Which occupied and virtual blocks of T1 and T2 matter: 9 electrons in 8 orbitals of CH₃CH₂···H···F with H1 1.09 Å from C2 and 2.22 Å from F

The reacting complex CH₃CH₂···H···F, with H1 1.09 Å from C2 and 2.22 Å from F, in a straight line. Its heavy atoms lie in the xy plane. We keep 9 electrons in 8 localized ROHF/cc-pVDZ orbitals of the doublet, and freeze the other 18. Filled in the mean field: 1 = p(F), 2 = σ(H1–C2), 3 = σ(C2–H4), 4 = σ(C2–H5). Half filled: 5 = pz(F). Empty: 6 = σ*(C2–H4), 7 = σ*(C2–H5), 8 = σ*(H1–C2).

H = Σ h_pq E_pq + ½ Σ (pq|rs)(E_pq E_rs − δ_qr E_ps), where E_pq = a_p†a_q + b_p†b_q, and a and b annihilate up and down electrons. Our bounds are for this finite model, defined by these rounded integrals, with h_pq = h_qp, (pq|rs) = (qp|rs) = (rs|pq) and all others zero. Repulsion integrals under 12 were replaced by their mean field. All energies are in millihartree.
h11 = −3451, h22 = −3562, h33 = −3362, h44 = −3362, h55 = −3448, h66 = −2536, h77 = −2536, h88 = −2750, h12 = −22, h13 = 2, h14 = 2, h18 = 54, h23 = −142, h24 = −142, h26 = −29, h27 = −29, h28 = 219, h34 = −142, h35 = 1, h36 = −344, h37 = −30, h38 = 30, h45 = −1, h46 = −30, h47 = −344, h48 = 30, h67 = 40, h68 = −41, h78 = −41
(11|11) = 915, (11|22) = 215, (11|33) = 148, (11|44) = 148, (11|55) = 838, (11|66) = 148, (11|77) = 148, (11|88) = 227, (22|22) = 695, (22|33) = 406, (22|44) = 406, (22|55) = 206, (22|66) = 420, (22|77) = 420, (22|88) = 634, (33|33) = 691, (33|44) = 405, (33|55) = 145, (33|66) = 631, (33|77) = 418, (33|88) = 417, (44|44) = 691, (44|55) = 145, (44|66) = 418, (44|77) = 631, (44|88) = 417, (55|55) = 947, (55|66) = 145, (55|77) = 145, (55|88) = 216, (66|66) = 629, (66|77) = 432, (66|88) = 431, (77|77) = 629, (77|88) = 431, (88|88) = 633
(15|15) = 46, (23|23) = 17, (24|24) = 17, (26|26) = 20, (27|27) = 20, (28|28) = 153, (34|34) = 17, (36|36) = 152, (37|37) = 20, (38|38) = 20, (46|46) = 20, (47|47) = 152, (48|48) = 20, (67|67) = 22, (68|68) = 22, (78|78) = 22
(11|18) = −45, (11|28) = 42, (22|18) = 16, (22|23) = 20, (22|24) = 20, (22|36) = 94, (22|37) = −13, (22|38) = −28, (22|46) = −13, (22|47) = 94, (22|48) = −28, (22|67) = −24, (33|23) = 20, (33|26) = 28, (33|27) = −13, (33|28) = −93, (33|34) = 20, (33|46) = 28, (33|47) = 94, (33|48) = 13, (33|78) = 24, (44|24) = 20, (44|26) = −13, (44|27) = 28, (44|28) = −93, (44|34) = 20, (44|36) = 94, (44|37) = 28, (44|38) = 13, (44|68) = 24, (55|18) = −41, (55|28) = 37, (66|23) = 13, (66|26) = 20, (66|28) = −101, (66|34) = 13, (66|46) = 20, (66|47) = 102, (66|78) = 18, (77|24) = 13, (77|27) = 20, (77|28) = −101, (77|34) = 13, (77|36) = 102, (77|37) = 20, (77|68) = 18, (88|18) = 16, (88|23) = 13, (88|24) = 13, (88|36) = 102, (88|38) = −20, (88|47) = 102, (88|48) = −20, (88|67) = −18
(23|26) = 16, (23|38) = −16, (23|68) = −15, (24|27) = 16, (24|48) = −16, (24|78) = −15, (26|38) = −14, (26|68) = −18, (27|48) = −14, (27|78) = −18, (28|36) = −40, (28|47) = −40, (34|37) = 16, (34|46) = 16, (34|67) = 15, (36|47) = 41, (37|46) = 14, (37|67) = 18, (38|68) = 18, (46|67) = 18, (48|78) = 18

We want the energy E of the lowest doublet to within 0.3, using only some blocks of the three-index conditions. A block takes each factor from one class of the mean field's orbitals: occupied (o), {1,2,3,4}; singly occupied (s), {5}; virtual (v), {6,7,8}. The variational 2-RDM (two-electron reduced density matrix) lower bound, or bootstrap, is a semidefinite program. Its unknowns are the one- and two-body moments (expectation values), and it minimizes ⟨H⟩ under conditions that the true state meets. The moments that it finds, the minimizer, need not be those of any state. They can be taken real, and averaged over spin rotations. For an open shell, averaging over rotations makes the program smaller but the bound weaker. We start with the sum rules ⟨N⟩ = 9, ⟨E_pq N⟩ = 9⟨E_pq⟩ and ⟨S²⟩ = ¾, and with ⟨O†O⟩ ≥ 0 for every O that removes two electrons (the P condition), adds two (Q) or moves one (G). At each step we try further conditions, shortlist them, and from that list keep the cheapest that meets the target, or else the cheapest that gains at least two thirds as much as the best. A new block can be a matrix of its own, or share one with other blocks, which adds the entries between them. If it joins the last matrix that we kept, we count only the rise in cost.

For orbital 1, say, α1 = a1†a1, β1 = b1†b1, α1′ = 1 − α1, n1 = E11, m1 = 2 − n1, q1 = n1 − 1, S1 is its spin, and z1, s1 and d1 project on zero, single and double occupation. A configuration lists the number of electrons in each orbital. The upper bound comes from a trial state, here the lowest doublet eigenvector, at −18546.347. Its main configurations, with their weights rounded down, are 22221000 97.2%, 22021200 0.76%, 22201020 0.76%, 20221002 0.75%, 22111110 0.11%, 21121101 0.11%. Numbers are computed in floating point unless they are called proved. Proved bounds are rounded outwards. Unproved energies and gains can be off by 1 in their last digit, as we round them so that they add up. Working uses the printed numbers, an expectation value given without working uses the unrounded moments, and a 0 may be a small number rounded.

Step 1. P, Q and G give −18550.016, which leaves a gap of 3.669. We show a few of the moments, rounded, in units of 10⁻⁴. We mostly pick ones that differ a lot from the trial state's, or that a test below depends on.
moment | meaning | trial state | minimizer
d8 | σ*(H1–C2) doubly occupied | 80 | 95
q5 | excess electrons in pz(F) | 0 | 146
s5 | pz(F) singly occupied | 10000 | 9854
z2 | σ(H1–C2) empty | 79 | 95
S1·S2 | spin correlation of p(F) and σ(H1–C2) | 0 | 18
S1·S8 | spin correlation of p(F) and σ*(H1–C2) | 0 | −21
E82² | a pair from σ(H1–C2) to σ*(H1–C2) | −1750 | −1893
Against the trial state, the minimizer changes the terms of H that move no electrons by +4.81. Among the others, it saves most on moving a pair from σ(H1–C2) to σ*(H1–C2) (−2.18), then a pair from σ(C2–H4) to σ*(C2–H4) (−2.05), then a pair from σ(C2–H5) to σ*(C2–H5) (−2.05).

To find the numbered tests, we scan thousands of simple three-index inequalities at the minimizer, and pick a few that it breaks, favouring short ones with a large estimated gain.

Erdahl's T2 condition is ⟨O†O + OO†⟩ ≥ 0 for any sum O of products of a creator followed by two annihilators. The three-body terms cancel.
(1) This tests a diagonal element of T2 on p(F) and σ*(H1–C2), with u = b8†a1a8, writing (u,v) for ⟨u†v + vu†⟩.
(u,u) = ⟨α1α8β8′ + α1′α8′β8⟩ = ⟨½ n8 − d8 + ⅔ S1·S8⟩ = ½(201) − 95 + ⅔(−21) = −8.5, which is impossible. The trial state gives 11.5.

T2′ extends T2 by letting each of its two squares add its own single annihilators, on any of the same orbitals, to O.
(2) This tests the spins and occupations of p(F) and σ(H1–C2) with the T2′ operators u = a2E21 and v = m2a1.
(u,u) = ⟨m2 − z2 − 2 S1·S2⟩ = 203 − 95 − 2(18) = 72
(v,v) = ⟨m2 + 2 z2⟩ = 203 + 2(95) = 393
(u,v) = ⟨½ m2 + z2⟩ = ½(203) + 95 = 196.5
For O = 2u − v, (O,O) = 4(72) + 393 − 4(196.5) = −105, which is impossible. The trial state gives 74.

T1 is like T2, but for products of three annihilators.
A condition's cost is its number of Lagrange multipliers: one for an equation or inequality, and r(r + 1)/2 for each spin block with r rows, which makes 6304 for P, Q and G. Its least eigenvalue is that of its matrix at the current minimizer, in the moments' units, with a row for each distinct product of operators. Its gain is the rise in the bound when we add it and solve again.
condition | cost | least eigenvalue | gain
T1 on ooo | 220 | 9732 | 0.000
T1 on oos | 157 | 4896 | 0.000
T1 on oov | 1347 | −24 | 1.429
T1 on oss | 10 | 43 | 0.000
T1 on osv | 378 | −8.6 | 0.005
T1 on ovv | 744 | −15 | 0.994
T1 on ssv | 6 | 30 | 0.000
T1 on svv | 51 | 4875 | 0.000
T1 on vvv | 37 | 9736 | 0.000
T2 on o†oo | 2380 | −28 | 0.012
T2 on o†os | 664 | −13 | 0.000
T2 on o†ov | 5832 | −19 | 1.158
T2 on o†ss | 10 | 28 | 0.000
T2 on o†sv | 378 | 4867 | 0.000
T2 on o†vv | 744 | 9729 | 0.000
T2 on s†oo | 157 | 4868 | 0.000
T2 on s†os | 46 | 4898 | 0.000
T2 on s†ov | 378 | −11 | 0.002
T2 on s†ss | 1 | 5073 | 0.000
T2 on s†sv | 27 | 4914 | 0.000
T2 on s†vv | 51 | 4895 | 0.000
T2 on v†oo | 1347 | 9729 | 0.000
T2 on v†os | 378 | 4894 | 0.000
T2 on v†ov | 3294 | −12 | 1.717
T2 on v†ss | 6 | 41 | 0.000
T2 on v†sv | 216 | −2.5 | 0.000
T2 on v†vv | 423 | −0.48 | 0.000
We keep T1 on oov, and the gap falls to 2.240.

Step 2.
moment | meaning | trial state | minimizer
q5 | excess electrons in pz(F) | 0 | 111
s5 | pz(F) singly occupied | 10000 | 9889
m3m4 | holes in σ(C2–H4) times holes in σ(C2–H5) | 17 | 93
m3n7 | holes in σ(C2–H4) times electrons in σ*(C2–H5) | 19 | 79
E82² | a pair from σ(H1–C2) to σ*(H1–C2) | −1750 | −1832

(3) This tests the amplitude for moving two electrons from σ(C2–H5) and σ*(C2–H4) to σ(C2–H4) and σ*(C2–H5) with the T1 operators u = a3a6b7, v = a2a3b7 and w = a4a6b6.
(u,u) = ⟨α3α6β7 + α3′α6′β7′⟩ = ⟨½ m3 − ¼ m3n6 − ¼ m3n7 + ¼ n6n7 + ⅓ S3·S6 − ⅓ S3·S7 − ⅓ S6·S7⟩ = ½(201) − ¼(369) − ¼(79) + ¼(56) + ⅓(−10) − ⅓(5) − ⅓(−5) ≈ −0.8, which is already impossible
(v,v) = ⟨α2α3β7 + α2′α3′β7′⟩ = ⟨½ n7 + ¼ m2m3 − ¼ m2n7 − ¼ m3n7 + ⅓ S2·S3 − ⅓ S2·S7 − ⅓ S3·S7⟩ = ½(198) + ¼(94) − ¼(87) − ¼(79) + ⅓(−7) − ⅓(4) − ⅓(5) ≈ 76
(w,w) = ⟨α4α6β6 + α4′α6′β6′⟩ = ⟨½ m4 + d6 − ½ m4n6⟩ = ½(201) + 88 − ½(79) = 149
(u,v) = ⟨a6†a2α3′ − a6†a2β7⟩ = ⟨⅙ E62m3 − ⅓ E62n7 + ⅙ E63E32 − ⅙ E72E67⟩ = ⅙(6) − ⅓(−50) + ⅙(2) − ⅙(24) = 14
(u,w) = ⟨a3†b7†b6a4⟩ = ⟨⅓ E34E76 + ⅙ E74E36⟩ = ⅓(−132) + ⅙(127) ≈ −22.8
(v,w) = 0
For O = 6u − v + w, (O,O) = 36(−0.8) + 76 + 149 − 12(14) + 12(−22.8) − 2(0) ≈ −245, which is impossible. The trial state gives 152.

(4) This tests the amplitude for moving an electron from σ(C2–H5) to σ*(C2–H4) with the T2′ operators u = E46a3, v = E48a2 and w = m2a3.
(u,u) = ⟨m3 − ½ m3m4 − ½ m3n6 + ½ m4n6 − 2 S4·S6⟩ = 0
(v,v) = ⟨m2 − ½ m2m4 − ½ m2n8 + ½ m4n8 − 2 S4·S8⟩ = 0
(w,w) = ⟨m2 + 2 z2⟩ = 380
(u,v) = ⟨½ E23E86⟩ = 6
(u,w) = ⟨E64m2⟩ = −53
(v,w) = ⟨½ E23E84⟩ = 0
For O = 7u − 4v + w, (O,O) = 49(0) + 16(0) + 380 − 56(6) + 14(−53) − 8(0) = −698, which is impossible. The trial state gives 719.

From here on we list a block on its own only if its least eigenvalue is negative, and among the six lowest for single blocks. We try only a few shared matrices: up to five that add a block to the last matrix that we kept and, from step 3, up to two that pair new blocks of the other type, T1 or T2. Where there are more to choose from, we compare their least eigenvalues, and favour low ones. We solve with 31 conditions, and list 11.
condition | cost | least eigenvalue | gain
T1 on osv | 378 | −11 | 0.002
T1 on ovv | 744 | −12 | 0.573
T2 on o†ov | 5832 | −9.8 | 0.592
T2 on s†ov | 378 | −9.0 | 0.000
T2 on v†ov | 3294 | −6.3 | 0.399
T2 on v†sv | 216 | −12 | 0.000
T1 on oov and ooo in one matrix | 1252 | −0.11 | 0.007
T1 on oov and osv in one matrix | 1746 | −19 | 0.004
T1 on oov and ovv in one matrix | 2688 | −18 | 1.191
T1 on oov and svv in one matrix | 537 | −0.86 | 0.004
T1 on oov and vvv in one matrix | 439 | −3.0 | 0.177
We keep T1 on oov and ovv in one matrix, and the gap falls to 1.049.

Step 3. The unit is now 10⁻⁵.
moment | meaning | trial state | minimizer
d8 | σ*(H1–C2) doubly occupied | 795 | 836
q5 | excess electrons in pz(F) | 1 | 1109
s5 | pz(F) singly occupied | 99999 | 98891
m1m2 | holes in p(F) times holes in σ(H1–C2) | 0 | 1711
E82² | a pair from σ(H1–C2) to σ*(H1–C2) | −17501 | −17865

(5) This tests the amplitude for moving a pair from σ(H1–C2) to σ*(H1–C2) with the T2 operators u = E12a2 and v = E18a8.
(u,u) = ⟨½ m1 + z2 − ½ m1m2⟩ = ½(1063) + 832 − ½(1711) = 508
(v,v) = ⟨1 − ½ m1 − n8 + d8 + ½ m1n8⟩ = 100000 − ½(1063) − 1911 + 836 + ½(1712) = 99249.5
(u,v) = ⟨½ E82²⟩ = ½(−17865) = −8932.5
For O = 11u + v, (O,O) = 121(508) + 99249.5 + 22(−8932.5) = −35797.5, which is impossible. The trial state gives 1736.

(6) This tests the spins and occupations of σ*(C2–H4), σ*(C2–H5) and σ*(H1–C2) with the T2 operators u = b7†a6a7, v = b8†a6a8 and w = b3†a3a6.
(u,u) = ⟨α6α7β7′ + α6′α7′β7⟩ = ⟨½ n7 − d7 + ⅔ S6·S7⟩ = ½(1929) − 835 + ⅔(−92) ≈ 68
(v,v) = ⟨α6α8β8′ + α6′α8′β8⟩ = ⟨½ n8 − d8 + ⅔ S6·S8⟩ = ½(1911) − 836 + ⅔(−86) ≈ 62
(w,w) = ⟨α3β3′α6 + α3′β3α6′⟩ = ⟨½ m3 − z3 + ⅔ S3·S6⟩ = ½(1935) − 827 + ⅔(−97) ≈ 76
(u,v) = ⟨−a7†b8†b7a8⟩ = ⟨⅔ S7·S8⟩ = ⅔(−86) ≈ −57
(u,w) = ⟨a3†b7†b3a7⟩ = ⟨−⅔ S3·S7⟩ = −⅔(40) ≈ −26.7
(v,w) = ⟨a3†b8†b3a8⟩ = ⟨−⅔ S3·S8⟩ = −⅔(41) ≈ −27.3
For O = 3u + 3v + 2w, (O,O) = 9(68) + 9(62) + 4(76) + 18(−57) + 12(−26.7) + 12(−27.3) = −200, which is impossible. The trial state gives 238.

We solve with 32 conditions, and list 12.
condition | cost | least eigenvalue | gain
T1 on osv | 378 | −41 | 0.000
T2 on o†os | 664 | −38 | 0.000
T2 on o†ov | 5832 | −17 | 0.060
T2 on s†ov | 378 | −16 | 0.000
T2 on v†ov | 3294 | −31 | 0.198
T1 on oov, ovv and ooo in one matrix | 2020 | −320 | 0.215
T1 on oov, ovv and oos in one matrix | 1681 | −0.37 | 0.000
T1 on oov, ovv and osv in one matrix | 2754 | −202 | 0.004
T1 on oov, ovv and svv in one matrix | 897 | −39 | 0.018
T1 on oov, ovv and vvv in one matrix | 739 | −26 | 0.218
T2 on o†ov and v†oo in one matrix | 12651 | −559 | 0.257
T2 on o†ov and s†ov in one matrix | 9090 | −205 | 0.063
The last addition has cut the gain of T2 on o†ov from 0.592 to 0.060. We keep T1 on oov, ovv and vvv in one matrix, and the gap falls to 0.831.

Step 4. The unit is now 10⁻⁴.
moment | meaning | trial state | minimizer
m1 | holes in p(F) | 0 | 105
q5 | excess electrons in pz(F) | 0 | 110
s5 | pz(F) singly occupied | 10000 | 9890
E63² | a pair from σ(C2–H4) to σ*(C2–H4) | −1757 | −1783
E82² | a pair from σ(H1–C2) to σ*(H1–C2) | −1750 | −1781
Against the trial state, the minimizer changes the terms of H that move no electrons by +2.12. Among the others, it saves most on moving a pair from σ(H1–C2) to σ*(H1–C2) (−0.47), then a pair from σ(C2–H4) to σ*(C2–H4) (−0.40), then a pair from σ(C2–H5) to σ*(C2–H5) (−0.40).

We solve with 31 conditions, and list 13.
condition | cost | least eigenvalue | gain
T1 on osv | 378 | −23 | 0.001
T2 on o†os | 664 | −16 | 0.000
T2 on o†ov | 5832 | −2.3 | 0.093
T2 on s†ov | 378 | −24 | 0.000
T2 on v†ov | 3294 | −3.0 | 0.104
T2 on v†sv | 216 | −27 | 0.000
T1 on oov, ovv, vvv and ooo in one matrix | 2184 | −33 | 0.109
T1 on oov, ovv, vvv and oos in one matrix | 1815 | −0.04 | 0.000
T1 on oov, ovv, vvv and osv in one matrix | 2958 | −30 | 0.004
T1 on oov, ovv, vvv and ssv in one matrix | 282 | 0 | 0.000
T1 on oov, ovv, vvv and svv in one matrix | 972 | −3.3 | 0.015
T2 on v†ov and v†sv in one matrix | 5130 | −30 | 0.104
T2 on o†ov and v†sv in one matrix | 8208 | −30 | 0.093
The last addition has raised the gain of T2 on o†ov from 0.060 to 0.093. We keep T1 on oov, ovv, vvv and ooo in one matrix, and the gap falls to 0.722.

Step 5.
moment | meaning | trial state | minimizer
q5 | excess electrons in pz(F) | 0 | 124
s5 | pz(F) singly occupied | 10000 | 9876
q5n8 | excess electrons in pz(F) times electrons in σ*(H1–C2) | 0 | 116
S2·S5 | spin correlation of σ(H1–C2) and pz(F) | 0 | 15
E82² | a pair from σ(H1–C2) to σ*(H1–C2) | −1750 | −1778

(7) This tests the spins and occupations of σ(H1–C2), pz(F) and σ*(H1–C2) with the T2 operators u = E52a8 and v = E58a2.
(u,u) = ⟨½ m2 + ½ n8 + ½ m2q5 − ½ m2n8 − ½ q5n8 − 2 S2·S5⟩ = ½(191) + ½(188) + ½(121) − ½(348) − ½(116) − 2(15) = −12, which is already impossible
(v,v) = ⟨½ m2 + ½ n8 + ½ m2q5 − ½ m2n8 − ½ q5n8 − 2 S5·S8⟩ = ½(191) + ½(188) + ½(121) − ½(348) − ½(116) − 2(14) = −10, which is already impossible
(u,v) = ⟨−¼ m2 − ¼ n8 − ¼ m2q5 + ¼ m2n8 + ¼ q5n8 + S2·S5 − S2·S8 + S5·S8⟩ = −¼(191) − ¼(188) − ¼(121) + ¼(348) + ¼(116) + 15 − (−9) + 14 = 29
For O = u − v, (O,O) = −12 + (−10) − 2(29) = −80, which is impossible. The trial state gives 27.8.

We solve with 30 conditions, and list 13.
condition | cost | least eigenvalue | gain
T1 on osv | 378 | −17 | 0.001
T2 on o†os | 664 | −15 | 0.000
T2 on o†ov | 5832 | −1.8 | 0.068
T2 on s†ov | 378 | −14 | 0.000
T2 on v†ov | 3294 | −2.7 | 0.104
T2 on v†sv | 216 | −13 | 0.000
T1 on oov, ovv, vvv, ooo and oos in one matrix | 2159 | −0.04 | 0.001
T1 on oov, ovv, vvv, ooo and oss in one matrix | 458 | 0 | 0.000
T1 on oov, ovv, vvv, ooo and osv in one matrix | 3486 | −24 | 0.009
T1 on oov, ovv, vvv, ooo and ssv in one matrix | 342 | 0 | 0.000
T1 on oov, ovv, vvv, ooo and svv in one matrix | 1164 | −3.1 | 0.019
T2 on s†ov and v†vv in one matrix | 1557 | −19 | 0.000
T2 on o†ov and s†ov in one matrix | 9090 | −19 | 0.070
We keep T2 on v†ov, and the gap falls to 0.618.

Step 6.
moment | meaning | trial state | minimizer
m1 | holes in p(F) | 0 | 143
q5 | excess electrons in pz(F) | 0 | 148
s5 | pz(F) singly occupied | 10000 | 9852
E63² | a pair from σ(C2–H4) to σ*(C2–H4) | −1757 | −1778
E82² | a pair from σ(H1–C2) to σ*(H1–C2) | −1750 | −1775

We solve with 29 conditions, and list 12.
condition | cost | least eigenvalue | gain
T1 on osv | 378 | −16 | 0.001
T2 on o†os | 664 | −15 | 0.000
T2 on o†ov | 5832 | −0.52 | 0.004
T2 on s†ov | 378 | −16 | 0.000
T2 on v†sv | 216 | −18 | 0.000
T2 on v†ov and o†oo in one matrix | 7852 | −2.2 | 0.037
T2 on v†ov and o†os in one matrix | 3544 | −15 | 0.000
T2 on v†ov and o†ov in one matrix | 14472 | −2.4 | 0.120
T2 on v†ov and s†ov in one matrix | 2538 | −18 | 0.001
T2 on v†ov and v†sv in one matrix | 1836 | −22 | 0.000
T1 on oos and osv in one matrix | 991 | −16 | 0.001
T1 on osv and svv in one matrix | 681 | −16 | 0.001
We keep T2 on v†ov and o†ov in one matrix, and the gap falls to 0.498.

Step 7.
moment | meaning | trial state | minimizer
q5 | excess electrons in pz(F) | 0 | 108
s5 | pz(F) singly occupied | 10000 | 9892
q5n8 | excess electrons in pz(F) times electrons in σ*(H1–C2) | 0 | 102
S5·S8 | spin correlation of pz(F) and σ*(H1–C2) | 0 | 20
E82² | a pair from σ(H1–C2) to σ*(H1–C2) | −1750 | −1766
Against the trial state, the minimizer changes the terms of H that move no electrons by +1.34. Among the others, it saves most on moving a pair from σ(H1–C2) to σ*(H1–C2) (−0.25), then two electrons from σ(C2–H4) and σ(C2–H5) to σ*(C2–H4) and σ*(C2–H5) (−0.20), then a pair from σ(C2–H4) to σ*(C2–H4) (−0.18).

(8) This tests the spins and occupations of σ(H1–C2), pz(F) and σ*(H1–C2) with the T2 operators u = a5†a2a8 and v = b5†a2b8.
(u,u) = ⟨α2α5′α8 + α2′α5α8′⟩ = ⟨¼ m2 + ¼ n8 + ¼ m2q5 − ¼ m2n8 − ¼ q5n8 − ⅓ S2·S5 + ⅓ S2·S8 − ⅓ S5·S8⟩ = ¼(189) + ¼(187) + ¼(100) − ¼(343) − ¼(102) − ⅓(20) + ⅓(−9) − ⅓(20) ≈ −8.6, which is already impossible
(v,v) = ⟨α2β5′β8 + α2′β5β8′⟩ = ⟨¼ m2 + ¼ n8 + ¼ m2q5 − ¼ m2n8 − ¼ q5n8 + ⅓ S2·S5 − ⅓ S2·S8 − ⅓ S5·S8⟩ = ¼(189) + ¼(187) + ¼(100) − ¼(343) − ¼(102) + ⅓(20) − ⅓(−9) − ⅓(20) = 10.75
(u,v) = ⟨a5†b8†b5a8⟩ = ⟨−⅔ S5·S8⟩ = −⅔(20) ≈ −13.3
For O = 3u + v, (O,O) = 9(−8.6) + 10.75 + 6(−13.3) ≈ −146, which is impossible. The trial state gives 52.

We solve with 28 conditions, and list 11.
condition | cost | least eigenvalue | gain
T1 on osv | 378 | −21 | 0.001
T2 on o†os | 664 | −14 | 0.000
T2 on s†ov | 378 | −22 | 0.001
T2 on v†sv | 216 | −17 | 0.000
T2 on v†ov, o†ov and o†os in one matrix | 7384 | −17 | 0.001
T2 on v†ov, o†ov and o†vv in one matrix | 7800 | −2.8 | 0.089
T2 on v†ov, o†ov and s†ov in one matrix | 5418 | −24 | 0.002
T2 on v†ov, o†ov and v†oo in one matrix | 10923 | −23 | 0.037
T2 on v†ov, o†ov and v†sv in one matrix | 3996 | −19 | 0.001
T1 on osv and ssv in one matrix | 456 | −21 | 0.001
T1 on oos and osv in one matrix | 991 | −21 | 0.001
We keep T2 on v†ov, o†ov and o†vv in one matrix, and the gap falls to 0.409.

We stop here, at our limit of seven steps.

These seven additions cost 32524, and fall short of the target. Leaving out each matrix in turn would lose 0.358 and 0.313. For comparison, P, Q and G would leave 0.698 with all of T1 at a cost of 15792, or 0.033 with all of T2′ at a cost of 164856.

For the member of the multiplet with Sz = S, which S₊ annihilates, instead of the average over rotations, P, Q and G alone would cost 18200 and leave an energy gap of 3.588.

For the conditions that we kept, the Lagrange multipliers write H as a constant plus terms with nonnegative expectation values (a sum-of-squares certificate, too long to print). Rounding them and the trial state, checking in exact arithmetic and rounding the result outwards proves −18546.756 ≤ E ≤ −18546.346.
Evaluating the certificate in the trial state shows where the remaining gap is, rounded so as to add up: 0.016 in P, 0.020 in Q, 0.145 in G, 0.094 in T1 on oov, ovv, vvv and ooo in one matrix and 0.134 in T2 on v†ov, o†ov and o†vv in one matrix.